Ising model on the square bilayer, with J₁, J₁′, J₂, J₂′ and h

The infinite square bilayer consists of the integer points (x, y, z) with z = 0 or 1, with metric R² = x² + y² + z². Each site has a spin σ = ±1, and H = Σ J σᵢσⱼ − Σ h σᵢ, counting each pair once, with couplings labelled by symmetry class.

class | R² | example | pairs per site
1 | 1 | (0,0,0) to (1,0,0), Δz = 0 | 2
1′ | 1 | (0,0,0) to (0,0,1), Δz = ±1 | 1/2
2 | 2 | (0,0,0) to (1,0,1), Δz = ±1 | 2
2′ | 2 | (0,0,0) to (1,1,0), Δz = 0 | 2

Bound the ground-state energy per site, E₀, for (J₁, J₁′, J₂, J₂′, h) = (3, 2, −3, 2, 2), (−3, 1, 1, 2, 6), (3, 1, 1, 2, 17), (−5, 1, −1, 4, 2), (5, −1, 3, 5, 1) and (3, 1, 1, −2, 2).

With spatial averages M = ⟨σ⟩ and C = ⟨σᵢσⱼ⟩, the energy per site is E = 2J₁C₁ + (1/2)J₁′C₁′ + 2J₂C₂ + 2J₂′C₂′ − hM. An inequality that holds in every state of a small cluster can be averaged over all the cluster's symmetry images. That makes it a linear constraint on these moments in any configuration, periodic or not. Below, a, b, c, … are the values on a cluster's sites, in order, and brackets give the classes of their pairs. Each step adds a constraint that the last optimum violates, and minimizes E again. The steps were picked from a wider search, with the final certificate known.

For (3, 2, −3, 2, 2), E = −2M + 6C₁ + C₁′ − 6C₂ + 4C₂′. Term by term, E ≥ −19 at the moments (M, C₁, C₁′, C₂, C₂′) = (1, −1, −1, 1, −1).
On the pair a (0,0,0), b (0,0,1) [in class 1′], L₁ = ⟨(1−a)(1−b)⟩ = 1 − 2M + C₁′ ≥ 0. It was −2 at the last optimum; now linear programming gives E ≥ −17 at (1, −1, 1, 1, −1).
On (0,0,0), (1,1,0) [in class 2′], L₂ = ⟨(1−a)(1−b)⟩ = 1 − 2M + C₂′ ≥ 0. It was −2, but (0, −1, −1, 1, −1) still reaches −17.
On the equilateral triangle a (1,0,0), b (0,1,0), c (0,0,1) [ac, bc in class 2; ab in 2′], ⟨(a+b−c)²⟩ = 3 − 4C₂ + 2C₂′ ≥ 1, as the sum is odd, so L₃ = 1 − 2C₂ + C₂′ ≥ 0. It was −2; now E ≥ −11 at (0, −1, −1, 0, −1).
On (0,0,0), (1,0,0), (0,1,0) [ab, ac in 1; bc in 2′], (a+b+c)² ≥ 1 gives L₄ = 1 + 2C₁ + C₂′ ≥ 0. It was −2; now E ≥ −9 at (1, −1, 1, 1, 1).
The certificate is E + 9 = L₁ + 3L₃ + L₄ + 4(1 + C₁), in which no term is negative. From above, a search of periodic cells suggests σ = −1 only where x + y + z ≡ 0 mod 2 (4-site cell). Per cell 8 of 8, 2 of 2, 0 of 8 and 0 of 8 pairs are antiparallel, and the moments are (0, −1, −1, 1, 1), so E₀ = −9.
Relative to the ordering energy (a uniformly random configuration’s energy minus this one’s), 9, the gap went 111%, 89%, 89%, 22%, 0, and dropping one constraint reopens it to 22% (L₁), 22% (L₃) or 22% (L₄). The simpler choice of σ = +1 everywhere has moments (1, 1, 1, 1, 1), so the certificate's nonzero terms are L₄ = 4 and 1 + C₁ = 2, and it lies 4 + 4·2 = 12 above the lower bound.

For (−3, 1, 1, 2, 6), E = −6M − 6C₁ + (1/2)C₁′ + 2C₂ + 4C₂′. With L₁ to L₄, E ≥ −25/2 at (0, 1, −1, −1, −1).
On the sites of L₄, (b+c−a)² ≥ 1 gives L₅ = 1 − 2C₁ + C₂′ ≥ 0. It was −2; now E ≥ −19/2 at (1, 1, 1, −1, 1).
On (0,0,0), (1,0,1) [in class 2], L₆ = ⟨(1−a)(1−b)⟩ = 1 − 2M + C₂ ≥ 0. It was −2; now E ≥ −13/2 at (0, 0, −1, −1, −1).
On the sites of L₃, (a+b+c)² ≥ 1 gives L₇ = 1 + 2C₂ + C₂′ ≥ 0. It was −2; now E ≥ −37/6 at (1/3, 1/3, −1/3, −1/3, −1/3).
On the regular tetrahedron a (0,0,0), b (1,1,0), c (1,0,1), d (0,1,1) [ac, ad, bc, bd in 2; ab, cd in 2′], ⟨(a+b+c+d−1)²⟩ = 5 − 8M + 8C₂ + 4C₂′ ≥ 1, so L₈ = 1 − 2M + 2C₂ + C₂′ ≥ 0. It was −2/3; now E ≥ −6 at (1/2, 1/2, 0, 0, 0).
The certificate is E + 6 = (1/2)L₁ + (3/4)L₂ + 3L₅ + (3/2)L₆ + (1/4)L₈. Take σ = −1 only at (0,0,0), with periods (1,0,0), (0,2,0) (4-site cell). Per cell 2 of 8, 1 of 2, 4 of 8 and 4 of 8 pairs are antiparallel, which matches the optimum, so E₀ = −6.
Relative to the ordering energy, 6, the gap went 108%, 58%, 8.3%, 2.8%, 0, and dropping one constraint reopens it to 8.3% (L₁), 8.3% (L₂), 75% (L₅), 25% (L₆) or 2.8% (L₈). For general couplings the multipliers are J₁′/2 on L₁, (2J₁ − J₁′ − 4J₂ + 4J₂′ + h)/4 on L₂, −J₁ on L₅, (h − 2J₁ − J₁′ − 4J₂′)/2 on L₆ and (2J₁ + J₁′ + 4J₂ + 4J₂′ − h)/4 on L₈. Varying h alone, the proof holds for 3 ≤ h ≤ 7. Below 3 the structure is beaten by σ = −1 only where z ≡ 1 mod 2 (2-site cell), with moments (0, 1, −1, −1, 1). Above 7 it is beaten by σ = +1 everywhere, with moments (1, 1, 1, 1, 1).

For (3, 1, 1, 2, 17), E = −17M + 6C₁ + (1/2)C₁′ + 2C₂ + 4C₂′. With L₁ to L₈, E ≥ −33/2 at (1, −1, 1, 1, 1).
On (0,0,0), (1,0,0) [in class 1], L₉ = ⟨(1−a)(1−b)⟩ = 1 − 2M + C₁ ≥ 0. It was −2; now E ≥ −55/6 at (1/3, −1/3, −1/3, 0, −1/3).
On the square a (0,0,0), b (1,0,0), c (0,1,0), d (1,1,0) [ab, ac, bd, cd in 1; ad, bc in 2′], ⟨(a+b+c+d−1)²⟩ = 5 − 8M + 8C₁ + 4C₂′ ≥ 1, so L₁₀ = 1 − 2M + 2C₁ + C₂′ ≥ 0. It was −2/3; now E ≥ −17/2 at (1/2, 0, 0, 0, 0).
The certificate is E + 17/2 = (1/2)L₁ + 2L₂ + 2L₆ + 2L₉ + 2L₁₀. Take σ = −1 only at (0,0,0), (1,1,1), with periods (2,0,0), (0,2,0) (8-site cell). Per cell 8 of 16, 2 of 4, 8 of 16 and 8 of 16 pairs are antiparallel, which matches the optimum, so E₀ = −17/2.
Relative to the ordering energy, 17/2, the gap went 94%, 7.8%, 0, and dropping one constraint reopens it to 5.9% (L₁), 16% (L₂), 24% (L₉) or 7.8% (L₁₀). Dropping just L₆ costs nothing. As M = 1/2 − (1/4)L₂ − (1/2)L₉ + (1/4)L₁₀, any configuration within ε of E₀ has 1/2 − (1/4)ε ≤ M ≤ 1/2 + (1/8)ε.

For (−5, 1, −1, 4, 2), E = −2M − 10C₁ + (1/2)C₁′ − 2C₂ + 8C₂′. With L₁ to L₁₀, E ≥ −17/2 at (0, 0, −1, 0, −1).
The certificate is E + 17/2 = (1/2)L₁ + (1/2)L₂ + L₃ + 5L₅ + (3/2)(1 + C₂′). Take σ = −1 only where y + z ≡ 0 mod 2 (4-site cell). Per cell 4 of 8, 2 of 2, 4 of 8 and 8 of 8 pairs are antiparallel, which matches the optimum, so E₀ = −17/2.
Relative to the ordering energy, 17/2, dropping one constraint reopens the gap to 24% (L₃) or 118% (L₅). Dropping just L₁ or L₂ costs nothing. For general couplings the multipliers are J₁′/2 on L₁, (h − J₁′)/2 on L₂, −J₂ on L₃, −J₁ on L₅ and (2J₁ + J₁′ + 2J₂ + 4J₂′ − h)/2 on (1 + C₂′). Varying h alone, the proof holds for 1 ≤ h ≤ 5. Above 5 the structure is beaten by σ = +1 everywhere, with moments (1, 1, 1, 1, 1).

For (5, −1, 3, 5, 1), E = −M + 10C₁ − (1/2)C₁′ + 6C₂ + 10C₂′. With L₁ to L₁₀, E ≥ −21/2 at (0, 0, 1, 0, −1).
The certificate is E + 21/2 = 5L₄ + (5/2)L₇ + (1/2)L₈ + (1/2)(1 − C₁′) + 2(1 + C₂′). Take σ = −1 only where y ≡ 0 mod 2 (4-site cell). Per cell 4 of 8, 0 of 2, 4 of 8 and 8 of 8 pairs are antiparallel, which matches the optimum, so E₀ = −21/2.
Relative to the ordering energy, 21/2, dropping one constraint reopens the gap to 86% (L₄) or 48% (L₇). Dropping just L₈ costs nothing. The simpler choice of σ = −1 only where z ≡ 1 mod 2 (2-site cell) has moments (0, 1, −1, −1, 1), so the certificate's nonzero terms are L₄ = 4, 1 − C₁′ = 2 and 1 + C₂′ = 2, and it lies 5·4 + (1/2)·2 + 2·2 = 25 above the lower bound.

For (3, 1, 1, −2, 2), E = −2M + 6C₁ + (1/2)C₁′ + 2C₂ − 4C₂′. With L₁ to L₁₀, E ≥ −25/2 at (0, −1, −1, −1, 1).
On (0,0,0), (1,0,0), (0,0,1) [ab in 1; ac in 1′; bc in 2], (a+b+c)² ≥ 1 gives L₁₁ = 1 + C₁ + C₁′ + C₂ ≥ 0. It was −2; now E ≥ −23/2 at (0, −1, 1, −1, 1).
The certificate is E + 23/2 = L₆ + (1/2)L₁₁ + (11/2)(1 + C₁) + (1/2)(1 + C₂) + 4(1 − C₂′). Take σ = −1 only where x + y ≡ 0 mod 2 (4-site cell). Per cell 8 of 8, 0 of 2, 8 of 8 and 0 of 8 pairs are antiparallel, which matches the optimum, so E₀ = −23/2.
Relative to the ordering energy, 23/2, the gap went 8.7%, 0, and dropping one constraint reopens it to 8.7% (L₁₁). Dropping just L₆ costs nothing. As M = −(1/2)L₆ + (1/2)(1 + C₂), any configuration within ε of E₀ has −(1/2)ε ≤ M ≤ ε.

The searches whose results were kept took 0.5 s.